A one-dimensional mixture of three Bose gases and one Fermi gas with contact repulsion

Spinless particles fill an infinite line, with ħ = 1, total density 1 and pair potentials λc δ(x − x′). We bound the ground-state energy per particle, E, at λ = 0.05, 0.2, 0.5 and 2.

Species | Density | Mass | c with A | c with B | c with C | c with D
A (boson) | 0.2 | 1 | 3 | 3 | 1 | 3
B (boson) | 0.3 | 1 | 3 | 5 | 4 | 1
C (boson) | 0.3 | 1 | 1 | 4 | 6 | 2
D (fermion) | 0.2 | 1 | 3 | 1 | 2 | –

Bounds on E and e(γ) are rounded outwards (lower ones down, upper ones up). Gaps come from the printed numbers.

A Lieb–Liniger gas of density n, inverse mass μ and coupling g has the energy density μn³e(γ)/2, with γ = g/(μn). Here e rises from γ at weak coupling to π²/3, and is enclosed from its integral equation, at the unrounded γ. The lowest state of any symmetry is bosonic, so this is a lower bound for any set of species that share μ and g. Split H into such pieces, where the μ's of those that hold a species add to at most its 1/mass, and the g's of those that hold a pair to at most its λc. The pieces' energies add to a lower bound. Like fermions never meet, so their coupling counts as ∞.

λ | Piece | n | μ | g | γ | e(γ) ≥ | Energy
0.05 | ABCD | 1 | 0.15 | 0.05 | 0.333 | 0.2588 | 0.01941
0.05 | AB | 0.5 | 0.24 | 0.05 | 0.417 | 0.3136 | 0.00470
0.05 | AD | 0.4 | 0.054 | 0.05 | 2.31 | 1.154 | 0.00199
0.05 | BC | 0.6 | 0.61 | 0.15 | 0.410 | 0.3092 | 0.02037
0.05 | CD | 0.5 | 0.07 | 0.05 | 1.43 | 0.8327 | 0.00364
0.05 | C | 0.3 | 0.17 | 0.05 | 0.980 | 0.6295 | 0.00144
0.05 | D | 0.2 | 0.726 | ∞ | ∞ | 3.289 | 0.00955
So E ≥ 0.0611. Unused coupling: AB 0.05, AD 0.05.
0.2 | ABCD | 1 | 0.28 | 0.2 | 0.714 | 0.4906 | 0.0687
0.2 | AB | 0.5 | 0.23 | 0.2 | 1.74 | 0.9559 | 0.0137
0.2 | AD | 0.4 | 0.22 | 0.2 | 2.27 | 1.141 | 0.0080
0.2 | BC | 0.6 | 0.49 | 0.6 | 2.04 | 1.064 | 0.0563
0.2 | CD | 0.5 | 0.14 | 0.2 | 2.86 | 1.313 | 0.0115
0.2 | C | 0.3 | 0.09 | 0.2 | 7.41 | 2.086 | 0.0025
0.2 | D | 0.2 | 0.36 | ∞ | ∞ | 3.289 | 0.0047
So E ≥ 0.165. Unused coupling: AB 0.2, AD 0.2.
0.5 | ABCD | 1 | 0.35 | 0.5 | 1.43 | 0.8327 | 0.1457
0.5 | AB | 0.5 | 0.18 | 0.44 | 4.89 | 1.750 | 0.0197
0.5 | AD | 0.4 | 0.47 | 0.56 | 2.98 | 1.346 | 0.0202
0.5 | BC | 0.6 | 0.47 | 1.5 | 5.32 | 1.819 | 0.0923
0.5 | CD | 0.5 | 0.176 | 0.5 | 5.68 | 1.874 | 0.0206
0.5 | C | 0.3 | 0.004 | 0.5 | 417 | 3.258 | 0.0002
0.5 | D | 0.2 | 0.004 | ∞ | ∞ | 3.289 | 0.0001
So E ≥ 0.298. Unused coupling: AB 0.56, AD 0.44, BB 0.06.
2 | ABCD | 1 | 0.57 | 2 | 3.51 | 1.4773 | 0.4210
2 | AB | 0.5 | 0.06 | 0.82 | 27.3 | 2.8588 | 0.0107
2 | AD | 0.4 | 0.37 | 3.18 | 21.5 | 2.7578 | 0.0327
2 | BC | 0.6 | 0.37 | 6 | 27.0 | 2.8545 | 0.1141
2 | CD | 0.5 | 0.0598 | 2 | 66.9 | 3.1018 | 0.0116
2 | C | 0.3 | 0.0002 | 2 | 33300 | 3.2884 | 9×10⁻⁶
2 | D | 0.2 | 0.0002 | ∞ | ∞ | 3.2898 | 3×10⁻⁶
So E ≥ 0.590. Unused coupling: AB 3.18, AD 0.82, BB 1.18.

From above, a group of species shares one Lieb–Liniger wavefunction, with μ averaged over its particles and g over its pairs. Groups that overlap are independent, and add the mean field λc n n′ for each two of their species. Separate domains divide the line; n is then the density inside one, and its energy is weighted by its share.

λ | Group | Domain (share) | n | μ | g | γ | e(γ) ≤ | Energy
0.05 | A | 1 (1) | 0.2 | 1 | 0.15 | 0.750 | 0.5103 | 0.00204
0.05 | BC | 1 (1) | 0.6 | 1 | 0.2375 | 0.396 | 0.3003 | 0.03243
0.05 | D | 1 (1) | 0.2 | 1 | ∞ | ∞ | 3.290 | 0.01316
Mean field adds 0.02700, so E ≤ 0.0747.
0.2 | A | 1 (0.45) | 4/9 | 1 | 0.6 | 1.35 | 0.7996 | 0.0158
0.2 | C | 1 (0.45) | 2/3 | 1 | 1.2 | 1.80 | 0.9788 | 0.0653
0.2 | B | 2 (0.55) | 6/11 | 1 | 1 | 1.83 | 0.9911 | 0.0442
0.2 | D | 2 (0.55) | 4/11 | 1 | ∞ | ∞ | 3.290 | 0.0435
Mean field adds 0.0485, so E ≤ 0.218.
0.5 | A | 1 (0.48) | 5/12 | 1 | 1.5 | 3.60 | 1.499 | 0.0260
0.5 | C | 1 (0.48) | 0.625 | 1 | 3 | 4.80 | 1.736 | 0.1017
0.5 | B | 2 (0.52) | 15/26 | 1 | 2.5 | 4.33 | 1.651 | 0.0824
0.5 | D | 2 (0.52) | 5/13 | 1 | ∞ | ∞ | 3.290 | 0.0487
Mean field adds 0.1202, so E ≤ 0.379.
2 | A | 1 (0.5) | 0.4 | 1 | 6 | 15.0 | 2.5720 | 0.0412
2 | C | 1 (0.5) | 0.6 | 1 | 12 | 20.0 | 2.7243 | 0.1471
2 | B | 2 (0.5) | 0.6 | 1 | 10 | 16.7 | 2.6310 | 0.1421
2 | D | 2 (0.5) | 0.4 | 1 | ∞ | ∞ | 3.2899 | 0.0526
Mean field adds 0.4800, so E ≤ 0.863.

Method | λ = 0.05 | λ = 0.2 | λ = 0.5 | λ = 2
E ≥, pieces of one species (0.05 s per λ) | 0.0313 | 0.059 | 0.082 | 0.104
E ≥, pieces of up to two species (0.1 s) | 0.0532 | 0.136 | 0.229 | 0.362
E ≥, pieces of up to three species (0.2 s) | 0.0602 | 0.161 | 0.282 | 0.512
E ≥, pieces of up to four species (0.2 s) | 0.0611 | 0.165 | 0.298 | 0.590
E ≤, all independent | 0.0764 | 0.240 | 0.533 | 1.905
E ≤, one group | 1.6450 | 1.645 | 1.645 | 1.645
E ≤, all apart | 0.1808 | 0.423 | 0.704 | 1.208
E ≤, best grouping | 0.0747 | 0.218 | 0.379 | 0.863
best gap/upper bound | 18% | 24% | 21% | 32%